Two-electron density-matrix bounds for the cyclopentadienyl radical (C₅H₅), (11e, 11o)

The model geometry is planar C2v, with these bond lengths in Å: C1–C2, C1–C5 1.42; C2–C3, C4–C5 1.37; C3–C4 1.46; C1–H1 1.08; C2–H2, C5–H5 1.07; C3–H3, C4–H4 1.07. Angles: C5–C1–C2 109°, H2–C2–C1 125°, H3–C3–C2 127°. H is the Coulomb Hamiltonian of 11 electrons in the 11 natural orbitals of a ²B₁ CASSCF/cc-pVDZ solution, with 12 inner orbitals (7 a₁, 5 b₂) kept full. This finite model is defined by its integrals in double precision, and its lower bounds say nothing about the continuum.

Orbitals (C2v labels; main atomic weights):
1 (a₁): σ(C1–C2, C1–C5); C1 2s 45%, C2/C5 2p 38%
2 (a₁): σ(C1–H1); C1 2p 50%, H1 1s 40%
3 (b₂): σ(C1–C2, C1–C5); C1 2p 50%, C2/C5 2p 38%
4 (b₁): π(C–C); C2/C5 2p 42%, C3/C4 2p 37%
5 (a₂): π(C2–C3, C4–C5); C2/C5 2p 65%, C3/C4 2p 34%
6 (b₁): π(C3–C4); C3/C4 2p 49%, C1 2p 47%
7 (a₂): π*(C–C); C3/C4 2p 65%, C2/C5 2p 34%
8 (b₁): π*(C–C); C2/C5 2p 54%, C1 2p 33%
9 (a₁): σ*(C–C, C–H); C1 2s 47%, H1 1s 25%
10 (b₂): σ*(C1–C2, C1–C5); C1 2p 45%, C2/C5 2p 30%
11 (a₁): σ*(C1–H1); C1 2p 41%, H1 1s 29%

The determinant Φ with occupations |22222100000⟩ and unpaired spins up lies at −192.1892 hartree. E is H's lowest doublet eigenvalue, in millihartree (mEh) from there, and −E will be called the correlation energy. How closely does each positivity condition bound E, and what does it forbid?

Energy bounds are rounded outwards (lower ones down, upper ones up). The gaps and percentages that follow come from the printed numbers, and are rounded down where marked ≥.

⟨H⟩ is linear in the one- and two-electron density matrices (the moments), so its minimum under conditions that every state obeys is a lower bound, here certified in interval arithmetic. The minimizing moments are called the optimum. With annihilators a, occupations n = a†a and their total N, ⟨B†B⟩ ≥ 0 for any linear combination B of monomials aa (D), a†a† (Q) or a†a (G). For aaa (T1) or a†aa (T2), the three-electron terms cancel in ⟨B†B + BB†⟩ ≥ 0. With S_z = S = 1/2, the sum rules are ⟨X(N↑ − 6)⟩ = ⟨X(N↓ − 5)⟩ = ⟨XS₊⟩ = 0 for X = 1 or a†a. They fix 15 ↑↑, 30 ↑↓ and 10 ↓↓ electron pairs, and 10, 30 and 15 hole pairs. The 2,769 distinct moments fill blocks of these sizes.
operators | A₁ | A₂ | B₁ | B₂
D, Q, ΔS_z = 0 | 33 | 28 | 32 | 28
D, Q, ΔS_z = ±1 | 11 | 14 | 16 | 14
G, ΔS_z = 0 | 66 | 56 | 64 | 56
G, ΔS_z = ±1 | 33 | 28 | 32 | 28
T1, ΔS_z = ±1/2 | 148 | 152 | 153 | 152
T1, ΔS_z = ±3/2 | 36 | 44 | 41 | 44
T2, ΔS_z = ±1/2 | 488 | 478 | 492 | 478
T2, ΔS_z = ±3/2 | 148 | 152 | 153 | 152

H couples Φ by V = 32 mEh to a function with occupations |22221110000⟩ that lies Δ = 357 above it, so those two alone reach about Δ/2 − √(V² + Δ²/4) = −2.8. Full CI (26,176 ²B₁ functions) gives a state Ψ with the leading weights |22222100000⟩ 0.874, |22221110000⟩ 0.017, |22212101000⟩ 0.015, |22211111000⟩ 0.012, |22211210000⟩ 0.011, |22220120000⟩ 0.0099 and occupations 1.984, 1.979, 1.978, 1.939, 1.903, 1.010, 0.080, 0.069, 0.022, 0.019, 0.018. Another doublet lies only about 26 mEh higher, so an optimum may resemble a mixture of states more than Ψ. Ψ proves E ≤ −134.896 and is numerically exact, so a lower bound's gap to that is its own slack. Among cheaper upper bounds, CISD (264 functions) gives −122.7, CISDT (1,868 functions) gives −128.3 and CISDTQ (6,914 functions) gives −134.40, with excitations counted by orbital occupations.

In the ladder, Pauli caps each spin orbital at one electron. An eigenvalue is the least value of a condition's mean square over B with coefficients of norm 1, and the last column has those below −10⁻⁵ of the next two conditions, at each optimum.
conditions | E ≥ | gap | gap over −E | seconds | eigenvalues
D | −6826 | 6691.104 | 4960% | 6.2 | Q −4.3, G −24
D+Pauli | −5474 | 5339.104 | 3958% | 8.1 | Q −1.0, G −8.1
DQ | −1856 | 1721.104 | 1276% | 8.6 | G −3.6, T1 −0.49
DG | −177.3 | 42.404 | 31% | 10 | Q −0.036, T1 −0.035
DQG | −169.3 | 34.404 | 26% | 11 | T1 −0.018, T2 −0.028
DQG+T1 | −147.83 | 12.934 | 9.6% | 23 | T2 −0.0059
DQG+T2 | −135.919 | 1.023 | 0.76% | 151 | T1 −0.00021
DQG+T1+T2 | −135.910 | 1.014 | 0.75% | 132 | –

D alone lets orbital 3 [σ(C1–C2, C1–C5)] hold 5.20 electrons, and Pauli closes 20% of the D gap.

The D+Pauli optimum violates Q, for example on orbitals 3 [σ(C1–C2, C1–C5)] and 4 [π(C–C)]. For B = a†₃↓a†₄↓, B†B = (1−n₃↓)(1−n₄↓) = 1 − n₃↓ − n₄↓ + n₃↓n₄↓ has the mean 0.001 in Ψ, but −0.888 in that optimum. In all, Q closes 68% of the D+Pauli gap. Imposing this inequality alone gives E ≥ −5460, or 0.4% of the gain from Q. All of Q on these 2 orbitals gives E ≥ −5327, or 4.1% of that gain.

The DQ optimum violates G, for example on orbitals 1 [σ(C1–C2, C1–C5)], 2 [σ(C1–H1)] and 4 [π(C–C)]. Take B₁ = a†₁↓a₄↓ and B₂ = a†₂↓a₄↓.
rounded mean of | Ψ | DQ
B₁†B₁ = (1−n₁↓)n₄↓ = n₄↓ − n₁↓n₄↓ | 0.008 | 0.019
B₂†B₂ = (1−n₂↓)n₄↓ = n₄↓ − n₂↓n₄↓ | 0.010 | −0.158
B₁†B₂ = −n₄↓a†₂↓a₁↓ | 0.000 | 0.510
The last column's −0.158 for B₂ is already impossible, and the cross term makes it worse. For B = B₁ − B₂, ⟨B†B⟩ = 0.019 − 0.158 − 2×0.510 = −1.159, against 0.018 in Ψ. In all, G closes 98% of the DQ gap. Imposing this 2×2 block alone gains next to nothing. All of G on these 3 orbitals gives E ≥ −1849, or 0.4% of the gain from G.

The DG optimum violates Q, for example on orbitals 4 [π(C–C)], 5 [π(C2–C3, C4–C5)], 6 [π(C3–C4)] and 7, 8 [π*(C–C)]. Take B₁ = a†₅↑a†₈↑, B₂ = a†₆↑a†₇↑ and B₃ = a†₄↑a†₇↑.
rounded mean of | Ψ | DG
B₁†B₁ = (1−n₅↑)(1−n₈↑) = 1 − n₅↑ − n₈↑ + n₅↑n₈↑ | 0.026 | 0.015
B₂†B₂ = (1−n₆↑)(1−n₇↑) = 1 − n₆↑ − n₇↑ + n₆↑n₇↑ | 0.016 | 0.013
B₃†B₃ = (1−n₄↑)(1−n₇↑) = 1 − n₄↑ − n₇↑ + n₄↑n₇↑ | 0.010 | 0.009
B₁†B₂ = a₈↑a₅↑a†₆↑a†₇↑ = a†₆↑a†₇↑a₈↑a₅↑ | 0.010 | 0.017
B₁†B₃ = a₈↑a₅↑a†₄↑a†₇↑ = a†₄↑a†₇↑a₈↑a₅↑ | −0.011 | −0.012
B₂†B₃ = −(1 − n₇↑)a†₄↑a₆↑ | 0.003 | 0.010
For B = B₁ − B₂ + B₃, the last column gives ⟨B†B⟩ = 0.015 + 0.013 + 0.009 − 2×0.017 − 2×0.012 − 2×0.010 = −0.041, against 0.004 in Ψ. In all, Q closes 19% of the DG gap. Imposing this 3×3 block alone gives E ≥ −176.7, or 7.5% of the gain from Q. All of Q on these 5 orbitals gives E ≥ −174.6, or 34% of that gain.

The DQG optimum violates T1, for example on orbitals 3 [σ(C1–C2, C1–C5)], 5 [π(C2–C3, C4–C5)] and 10 [σ*(C1–C2, C1–C5)]. For B = a₁₀↓a₅↓a₃↓ (braces are anticommutators), {B†, B} = n₃↓n₅↓n₁₀↓ + (1−n₃↓)(1−n₅↓)(1−n₁₀↓) = 1 − n₃↓ − n₅↓ − n₁₀↓ + n₃↓n₅↓ + n₃↓n₁₀↓ + n₅↓n₁₀↓ has the mean 0.003 in Ψ, but −0.005 in that optimum. In all, T1 closes 62% of the DQG gap. Imposing this inequality alone gains next to nothing. All of T1 on these 3 orbitals gains next to nothing.

The DQG optimum violates T2, for example on orbitals 2 [σ(C1–H1)], 5 [π(C2–C3, C4–C5)], 9 [σ*(C–C, C–H)] and 11 [σ*(C1–H1)]. Take B₁ = a†₅↓a₁₁↑a₂↑ and B₂ = a†₅↓a₉↑a₂↑.
rounded mean of | Ψ | DQG
{B₁†, B₁} = n₂↑(1−n₅↓)n₁₁↑ + (1−n₂↑)n₅↓(1−n₁₁↑) = n₅↓ − n₂↑n₅↓ + n₂↑n₁₁↑ − n₅↓n₁₁↑ | 0.005 | 0.001
{B₂†, B₂} = n₂↑(1−n₅↓)n₉↑ + (1−n₂↑)n₅↓(1−n₉↑) | 0.007 | 0.001
{B₁†, B₂} = [n₂↑(1−n₅↓) − (1−n₂↑)n₅↓]a†₁₁↑a₉↑ = (n₂↑ − n₅↓)a†₁₁↑a₉↑ | 0.004 | 0.006
In the last column the cross term's size exceeds the Cauchy–Schwarz limit √(0.001×0.001) = 0.001. For B = B₁ − B₂, ⟨B†B + BB†⟩ = 0.001 + 0.001 − 2×0.006 = −0.010, against 0.004 in Ψ. In all, T2 closes 97% of the DQG gap. Imposing this 2×2 block alone gains next to nothing. All of T2 on these 4 orbitals gives E ≥ −169.1, or 0.6% of the gain from T2.

The DQG+T1 optimum violates T2, for example on orbitals 2 [σ(C1–H1)], 7 [π*(C–C)], 9 [σ*(C–C, C–H)] and 11 [σ*(C1–H1)]. Take B₁ = a†₇↓a₉↓a₂↓ and B₂ = a†₇↓a₁₁↓a₂↓.
rounded mean of | Ψ | DQG+T1
{B₁†, B₁} = n₂↓(1−n₇↓)n₉↓ + (1−n₂↓)n₇↓(1−n₉↓) = n₇↓ − n₂↓n₇↓ + n₂↓n₉↓ − n₇↓n₉↓ | 0.0067 | 0.0081
{B₂†, B₂} = n₂↓(1−n₇↓)n₁₁↓ + (1−n₂↓)n₇↓(1−n₁₁↓) | 0.0030 | 0.0020
{B₁†, B₂} = [n₂↓(1−n₇↓) − (1−n₂↓)n₇↓]a†₉↓a₁₁↓ = (n₂↓ − n₇↓)a†₉↓a₁₁↓ | 0.0036 | 0.0047
In the last column the cross term's size exceeds the Cauchy–Schwarz limit √(0.0081×0.0020) = 0.0040. For B = B₁ − 2B₂, ⟨B†B + BB†⟩ = 0.0081 + 4×0.0020 − 4×0.0047 = −0.0027, against 0.0043 in Ψ. In all, T2 closes 92% of the DQG+T1 gap. Imposing this 2×2 block alone gains next to nothing. All of T2 on these 4 orbitals gains next to nothing.

The optima's moments, here and above, are uncertified. In this selection, n with no arrow counts both spins, and S is an orbital's spin.
rounded mean of | Ψ | DQG+T1+T2 | DQG+T1 | DQG | DQ
n₁ | 1.984 | 1.983 | 1.981 | 1.974 | 1.093
n₂ | 1.979 | 1.978 | 1.973 | 1.973 | 1.243
n₃ | 1.978 | 1.977 | 1.969 | 1.971 | 1.059
n₄ | 1.939 | 1.938 | 1.940 | 1.933 | 1.020
n₅ | 1.903 | 1.898 | 1.848 | 1.780 | 1.001
n₆ | 1.010 | 1.013 | 1.058 | 1.111 | 1.010
n₇ | 0.080 | 0.081 | 0.087 | 0.093 | 1.000
n₈ | 0.069 | 0.071 | 0.078 | 0.085 | 0.971
n₉ | 0.022 | 0.023 | 0.027 | 0.028 | 0.836
n₁₀ | 0.019 | 0.020 | 0.021 | 0.027 | 0.939
n₁₁ | 0.018 | 0.018 | 0.019 | 0.024 | 0.828
a†₇↑a†₇↓a₅↓a₅↑ | −0.100 | −0.101 | −0.096 | −0.092 | 0.018
a†₈↑a†₈↓a₅↓a₅↑ | −0.077 | −0.077 | −0.076 | −0.096 | −0.002
a†₁₀↑a†₁₀↓a₃↓a₃↑ | −0.052 | −0.053 | −0.059 | −0.061 | 0.238
S₄·S₅ | −0.015 | −0.016 | −0.014 | −0.017 | −0.017
S₅·S₆ | −0.010 | −0.010 | −0.009 | −0.006 | 0.001

So −135.910 ≤ E ≤ −134.896. CISD provably holds at least 122.7/169.3 ≥ 72.4% of the correlation energy by DQG, and 122.7/135.910 ≥ 90.2% by DQG+T1+T2.